Ground-state bootstrap of three planar rotors with dipole-like coupling

The angles φⱼ have period 2π, and nⱼ = −i ∂/∂φⱼ has no cut-off. H = n₁² + n₂² + n₃² + V, with
  V = −4.5 cos(φ₁ + φ₂) − 4.5 cos(φ₁ + φ₃) − 1.5 cos(φ₁ − φ₃) − 1.5 cos(φ₁ − φ₂).
Bound the ground energy E₀ on both sides.

Bounds are rounded outwards (lower ones down, upper ones up). Gaps and growth factors come from the printed numbers.

The ground state is invariant under (φ₁, φ₂, φ₃) → (−φ₁, −φ₂, −φ₃), (φ₁, φ₂, φ₃) → (φ₁ + π, φ₂ + π, φ₃ + π) and (φ₂, φ₃) → (φ₃, φ₂). For an angle θ, write i[H, θ] = 2κm with [θ, m] = i, and V′ = i[m, V]. The stationarity of m sin tθ is the recursion 2κt⟨m cos tθ m⟩ = ⟨V′ sin tθ⟩ − ½κt³⟨cos tθ⟩. For instance, at t = 1:
  θ = φ₁ + φ₂: κ = 2, m = 0.5n₁ + 0.5n₂, V′ = 4.5 sin(φ₁ + φ₂) + 2.25 sin(φ₁ + φ₃) + 0.75 sin(φ₁ − φ₃)
    ⟨m cos θ m⟩ = (18 − 8⟨cos(φ₁ + φ₂)⟩ + 3⟨cos(φ₂ + φ₃)⟩ + 9⟨cos(φ₂ − φ₃)⟩ − 18⟨cos(2φ₁ + 2φ₂)⟩ − 9⟨cos(2φ₁ + φ₂ + φ₃)⟩ − 3⟨cos(2φ₁ + φ₂ − φ₃)⟩)/32
  θ = φ₁ − φ₃: κ = 2, m = 0.5n₁ − 0.5n₃, V′ = 2.25 sin(φ₁ + φ₂) + 1.5 sin(φ₁ − φ₃) + 0.75 sin(φ₁ − φ₂)
    ⟨m cos θ m⟩ = (6 − 8⟨cos(φ₁ − φ₃)⟩ + 9⟨cos(φ₂ + φ₃)⟩ + 3⟨cos(φ₂ − φ₃)⟩ − 9⟨cos(2φ₁ + φ₂ − φ₃)⟩ − 6⟨cos(2φ₁ − 2φ₃)⟩ − 3⟨cos(2φ₁ − φ₂ − φ₃)⟩)/32

For a real periodic F, H is the local energy ε = (H exp F)/exp F plus a positive form in the operators ∂ⱼ − ∂ⱼF. Take
  F = 0.7 cos(φ₁ + φ₂) + 0.7 cos(φ₁ + φ₃) + 0.4 cos(φ₁ − φ₃) + 0.4 cos(φ₁ − φ₂)
  ∂₁F = −0.7 sin(φ₁ + φ₂) − 0.7 sin(φ₁ + φ₃) − 0.4 sin(φ₁ − φ₃) − 0.4 sin(φ₁ − φ₂)
  ∂₂F = −0.7 sin(φ₁ + φ₂) + 0.4 sin(φ₁ − φ₂)
  ∂₃F = −0.7 sin(φ₁ + φ₃) + 0.4 sin(φ₁ − φ₃)
  ε = −1.3 − 3.1 cos(φ₁ + φ₂) − 3.1 cos(φ₁ + φ₃) − 0.7 cos(φ₁ − φ₃) − 0.7 cos(φ₁ − φ₂) − 0.56 cos(φ₂ + φ₃) − 0.65 cos(φ₂ − φ₃) + 0.49 cos(2φ₁ + 2φ₂) + 0.49 cos(2φ₁ + φ₂ + φ₃) + 0.28 cos(2φ₁ + φ₂ − φ₃) + 0.49 cos(2φ₁ + 2φ₃) + 0.16 cos(2φ₁ − 2φ₃) + 0.28 cos(2φ₁ − φ₂ + φ₃) + 0.16 cos(2φ₁ − φ₂ − φ₃) + 0.16 cos(2φ₁ − 2φ₂)
A sum of squares proves ε ≥ −8.1, so E₀ ≥ −8.1. With more harmonics,
  F = 0.75 cos(φ₁ + φ₂) + 0.75 cos(φ₁ + φ₃) + 0.37 cos(φ₁ − φ₃) + 0.37 cos(φ₁ − φ₂) + 0.18 cos(φ₂ + φ₃) + 0.23 cos(φ₂ − φ₃)
  ε = −1.4841 − 3.2391 cos(φ₁ + φ₂) − 3.2391 cos(φ₁ + φ₃) − 0.9801 cos(φ₁ − φ₃) − 0.9801 cos(φ₁ − φ₂) − 0.195 cos(φ₂ + φ₃) − 0.2394 cos(φ₂ − φ₃) + 0.5625 cos(2φ₁ + 2φ₂) + 0.5625 cos(2φ₁ + φ₂ + φ₃) + 0.2775 cos(2φ₁ + φ₂ − φ₃) + 0.5625 cos(2φ₁ + 2φ₃) + 0.1369 cos(2φ₁ − 2φ₃) + 0.2775 cos(2φ₁ − φ₂ + φ₃) + 0.1369 cos(2φ₁ − φ₂ − φ₃) + 0.1369 cos(2φ₁ − 2φ₂) + 0.135 cos(φ₁ + 2φ₂ + φ₃) + 0.1725 cos(φ₁ + 2φ₂ − φ₃) + 0.135 cos(φ₁ + φ₂ + 2φ₃) + 0.0851 cos(φ₁ + φ₂ − 2φ₃) + 0.1725 cos(φ₁ − φ₂ + 2φ₃) + 0.0666 cos(φ₁ − φ₂ − 2φ₃) + 0.0851 cos(φ₁ − 2φ₂ + φ₃) + 0.0666 cos(φ₁ − 2φ₂ − φ₃) + 0.0324 cos(2φ₂ + 2φ₃) + 0.0529 cos(2φ₂ − 2φ₃)
Now ε ≥ −7.17, so E₀ ≥ −7.17.

At level L, an operator O combines products of up to L of V's exponentials, and of up to L − 1 with one nⱼ. Every state has ⟨O†O⟩ ≥ 0, and the ground state is stationary and has ⟨O†[H, O]⟩ ≥ 0 too. The least and greatest ⟨H⟩ that they allow bound E₀, by exactly checked semidefinite duals. The gap is from the lower bound to the best trial energy, relative to the zero-point energy, E₀ − min V ≈ 5.39.

L | operators | lower, from ⟨O†O⟩ alone | lower | upper | gap | seconds
1 | 12 | −7.22 | −7.10 | none | 0.090 | 0.1
2 | 62 | −6.660 | −6.629 | −4.78 | 0.0030 | 1

Trial states give E₀ ≤ −6.47 (a product state) and E₀ ≤ −6.613 (all |nⱼ| ≤ 9). With constraints left out at level 2:

restriction | lower | distance from the best trial energy grows by
no exponential multiplies an nⱼ | −6.74 | ×7.9
only multiples of one term's angle | −6.637 | ×1.5
⟨O†[H, O]⟩ ≥ 0 only at level 1, stationarity kept | −6.658 | ×2.8
no new operator uses φ₁ + φ₂ or φ₁ + φ₃ | −6.82 | ×13
no new operator uses φ₁ − φ₃ or φ₁ − φ₂ | −6.76 | ×9.2

The constraints bound other means too. The last two columns are uncertified.

mean of | certified at level 2, with ⟨H⟩ ≤ the trial energy | an optimum of ⟨O†O⟩ ≥ 0 at level 1 | product state
cos(φ₁ − φ₂) | [0.666, 0.692] | 0.70 | 0.75
cos(φ₁ + φ₂) | [0.7781, 0.7848] | 0.78 | 0.75
n₁² | [1.005, 1.048] | 0.79 | 1.06
n₁n₂ | [0.169, 0.197] | 0.14 | 0 within 10⁻⁴
n₃² | [0.706, 0.741] | 0.57 | 0.75

Second-order perturbation theory gives −11.25, which is provably too low. The harmonic approximation min V + ½Σω, with min V ≈ −12 and ω ≈ 2.76, 3.46, 5.33, gives −6.225, which is provably too high.